The anatomy of a DQG certificate for BeCl⁻ at 2.9 Å, (10e, 8o)

The bond is stretched from 1.98 to 2.9 Å. H is the Coulomb Hamiltonian of 10 electrons in the 8 natural orbitals of a ¹A₁ CASSCF/cc-pVDZ solution, with 6 inner orbitals (4 a₁, 1 b₁, 1 b₂) kept full. This finite model is defined by its integrals in double precision, and its lower bounds say nothing about the continuum.

Orbitals (C2v labels; outer means beyond the valence shells):
1 (a₁): Cl 3sσ
2 (b₁), 3 (b₂): Cl 3pπ
4 (a₁): Cl 3pσ
5 (a₁): Be 2sσ
6 (b₁), 7 (b₂): Be 2pπ
8 (a₁): outer Cl dσ

The determinant Φ with occupations |22222000⟩ lies at −474.1422 hartree. E is H's lowest singlet eigenvalue, in millihartree (mEh) from there, and −E will be called the correlation energy. Which spin and symmetry blocks of the D, Q and G conditions carry the lower bound, and which squares hold its slack?

Energy bounds are rounded outwards (lower ones down, upper ones up). The gaps and percentages that follow come from the printed numbers, except the channels' shares in Φ and Ψ, which are rounded to add up to 100%.

⟨H⟩ is linear in the one- and two-electron density matrices (the moments), so its minimum under conditions that every state obeys is a lower bound, here certified in interval arithmetic. The minimizing moments are called the optimum. With annihilators a, occupations n = a†a and their total N, ⟨B†B⟩ ≥ 0 for any linear combination B of monomials aa (D), a†a† (Q) or a†a (G). For aaa (T1) or a†aa (T2), the three-electron terms cancel in ⟨B†B + BB†⟩ ≥ 0. T2′ is ⟨B†B + CC†⟩ ≥ 0, where C is of type a†aa and B adds single annihilators to it. The moments are spin-invariant, and obey the sum rules ⟨X(N − 10)⟩ = ⟨XS_z⟩ = 0 for X = 1 or a†a. So the 10 electrons form 15 singlet and 30 triplet pairs, and the 6 holes 6 and 9. The singlet operators are P(p,q) = (a_p↑a_q↓ + a_q↑a_p↓)/√2, P(p,p) = a_p↑a_p↓ and C(p,q) = (a†_p↑a_q↑ + a†_p↓a_q↓)/√2, and the triplets are represented by R(p,q) = a_p↑a_q↑ and M(p,q) = a†_p↑a_q↓. Each condition thus splits into a singlet and a triplet channel, which are matrices with a row for each operator.

Full CI (328 ¹A₁ functions) gives a state Ψ with the leading weights |22222000⟩ 0.911, |22220200⟩ 0.042, |22220020⟩ 0.042, |22202002⟩ 0.0036, |21212101⟩ 0.00020, |22112011⟩ 0.00020 and occupations 2.000, 1.999, 1.999, 1.992, 1.832, 0.084, 0.084, 0.009. Ψ proves E ≤ −41.3515 and is numerically exact, so a lower bound's gap to that is its own slack. DQG gives E ≥ −42.335 in 0.4 s, a gap of 0.9835 mEh, or 2.4% of the correlation energy.

The multipliers found write H − L = Σ w B†B, with L the bound and w ≥ 0 in mEh, up to the sum rules and the spin average. So in Φ the squares add up to −L = 42.335 mEh. These are the largest, with the leading terms of each normalized B (all such details are uncertified).
block | terms of B that annihilate Φ | its other terms | w | ⟨B†B⟩ in Φ | product
D singlet A₁ | 0.68 P(6,6) + 0.68 P(7,7) + … | 0.29 P(5,5) | 168 | 0.084 | 14.1
G singlet B₁ | 0.96 C(5,6) + 0.18 C(4,6) + … | 0.21 C(6,5) | 192 | 0.042 | 8.06
G singlet B₂ | 0.96 C(5,7) + 0.18 C(4,7) + … | 0.21 C(7,5) | 192 | 0.042 | 8.06
D singlet A₁ | 1.00 P(8,8) + … | 0.06 P(4,4) + 0.02 P(2,2) + 0.02 P(3,3) + 0.01 P(1,1) + 0.01 P(5,5) | 954 | 0.0049 | 4.67
That is 82% of the sum.

In Ψ they add up to the gap, and the bound would be exact if every B annihilated Ψ. These are the largest there.
block | terms of B that annihilate Φ | its other terms | w | ⟨B†B⟩ in Ψ | product
G singlet A₁ | 0.44 C(4,8) − 0.42 C(6,6) − 0.42 C(7,7) + … | −0.43 C(5,5) + 0.22 C(4,4) + 0.07 C(1,1) + 0.07 C(2,2) + 0.07 C(3,3) + … | 1166 | 0.00023 | 0.268
G triplet A₁ | 0.88 M(8,8) + 0.21 M(1,8) − 0.19 M(1,4) + … | none above 0.01 | 1007 | 0.00020 | 0.201
G singlet A₁ | 0.87 C(4,8) + 0.21 C(6,6) + 0.21 C(7,7) + … | 0.23 C(5,5) − 0.17 C(1,1) − 0.12 C(4,4) + 0.06 C(8,4) + … | 375 | 0.00030 | 0.113
D singlet A₁ | 1.00 P(8,8) + … | 0.06 P(4,4) + 0.02 P(2,2) + 0.02 P(3,3) + 0.01 P(1,1) + 0.01 P(5,5) | 954 | 0.000078 | 0.0744
That is 67% of the sum.

Each channel's share of those two sums, over all its squares before rounding, and the bound without it:
channel | rows | in Φ | in Ψ | E ≥ without it | factor on the gap
D singlet | 36 | 44% | 9% | −46.32 | ×5.05
D triplet | 28 | < 1% | 2% | −42.336 | ×1.00
Q singlet | 36 | 3% | 9% | −44.80 | ×3.51
Q triplet | 28 | < 1% | 5% | −42.696 | ×1.37
G singlet | 64 | 46% | 47% | −147.3 | ×108
G triplet | 64 | 7% | 28% | −45.63 | ×4.35

Without the G singlet, the optimum violates G, for example on orbitals 2 [Cl 3pπ], 4 [Cl 3pσ], 5 [Be 2sσ], 6 [Be 2pπ] and 8 [outer Cl dσ]. Take B₁ = a†₈↓a₅↓, B₂ = a†₂↑a₆↑ and B₃ = a†₄↑a₅↑.
rounded mean of | Ψ | optimum
B₁†B₁ = n₅↓(1−n₈↓) = n₅↓ − n₅↓n₈↓ | 0.912 | 0.358
B₂†B₂ = (1−n₂↑)n₆↑ = n₆↑ − n₂↑n₆↑ | 0.000 | 0.150
B₃†B₃ = (1−n₄↑)n₅↑ = n₅↑ − n₄↑n₅↑ | 0.004 | 0.092
B₁†B₂ = a†₅↓a₈↓a†₂↑a₆↑ = a†₂↑a†₅↓a₈↓a₆↑ | 0.002 | 0.215
B₁†B₃ = a†₅↓a₈↓a†₄↑a₅↑ = a†₄↑a†₅↓a₈↓a₅↑ | 0.000 | 0.162
B₂†B₃ = a†₆↑a₂↑a†₄↑a₅↑ = −a†₄↑a†₆↑a₅↑a₂↑ | 0.000 | −0.094
For B = B₁ − B₂ − B₃, the last column gives ⟨B†B⟩ = 0.358 + 0.150 + 0.092 − 2×0.215 − 2×0.162 − 2×0.094 = −0.342, against 0.912 in Ψ.

Without the D singlet, the optimum violates D, for example on orbitals 5 [Be 2sσ] and 6, 7 [Be 2pπ]. Take B₁ = a₅↓a₅↑, B₂ = a₆↓a₆↑ and B₃ = a₇↓a₇↑.
rounded mean of | Ψ | optimum
B₁†B₁ = n₅↑n₅↓ | 0.916 | 0.897
B₂†B₂ = n₆↑n₆↓ | 0.042 | 0.026
B₃†B₃ = n₇↑n₇↓ | 0.042 | 0.026
B₁†B₂ = a†₅↑a†₅↓a₆↓a₆↑ | −0.196 | −0.213
B₁†B₃ = a†₅↑a†₅↓a₇↓a₇↑ | −0.196 | −0.213
B₂†B₃ = a†₆↑a†₆↓a₇↓a₇↑ | 0.042 | −0.026
For B = B₁ + 2B₂ + 2B₃, the last column gives ⟨B†B⟩ = 0.897 + 4×0.026 + 4×0.026 − 4×0.213 − 4×0.213 − 8×0.026 = −0.807, against 0.020 in Ψ.

Without the G triplet, the optimum violates G, for example on orbital 8 [outer Cl dσ]. For B = a†₈↑a₈↓, B†B = (1−n₈↑)n₈↓ = n₈↓ − n₈↑n₈↓ has the rounded mean 0.000 in Ψ, but −0.004 in that optimum.

Without the Q singlet, the optimum violates Q, for example on orbital 2 [Cl 3pπ]. For B = a†₂↑a†₂↓, B†B = (1−n₂↑)(1−n₂↓) = 1 − n₂↑ − n₂↓ + n₂↑n₂↓ has the rounded mean 0.000 in Ψ, but −0.005 in that optimum.

Without the Q triplet, the optimum violates Q, for example on orbitals 2, 3 [Cl 3pπ]. For B = a†₂↑a†₃↑, B†B = (1−n₂↑)(1−n₃↑) = 1 − n₂↑ − n₃↑ + n₂↑n₃↑ has the rounded mean 0.0000 in Ψ, but −0.0016 in that optimum.

Dropping a single symmetry block of G gives these lower bounds, and factors on the gap.
symmetry | rows | singlet | triplet
A₁ | 24 | −146.4 (×107) | −45.58 (×4.30)
A₂ | 8 | −42.390 (×1.06) | −42.337 (×1.00)
B₁ | 16 | −42.628 (×1.30) | −42.384 (×1.05)
B₂ | 16 | −42.628 (×1.30) | −42.384 (×1.05)

Adding three-index channels to DQG, one at a time:
added | rows | E ≥ | gap closed | seconds
T1 doublet | 168 | −41.708 | 64% | 0.7
T1 quartet | 56 | −41.866 | 48% | 0.4
T2′ doublet | 520 | −41.3601 | 99.1% | 3.0
T2′ quartet | 224 | −41.858 | 49% | 0.9
all four | 968 | −41.3599 | 99.1% | 4.5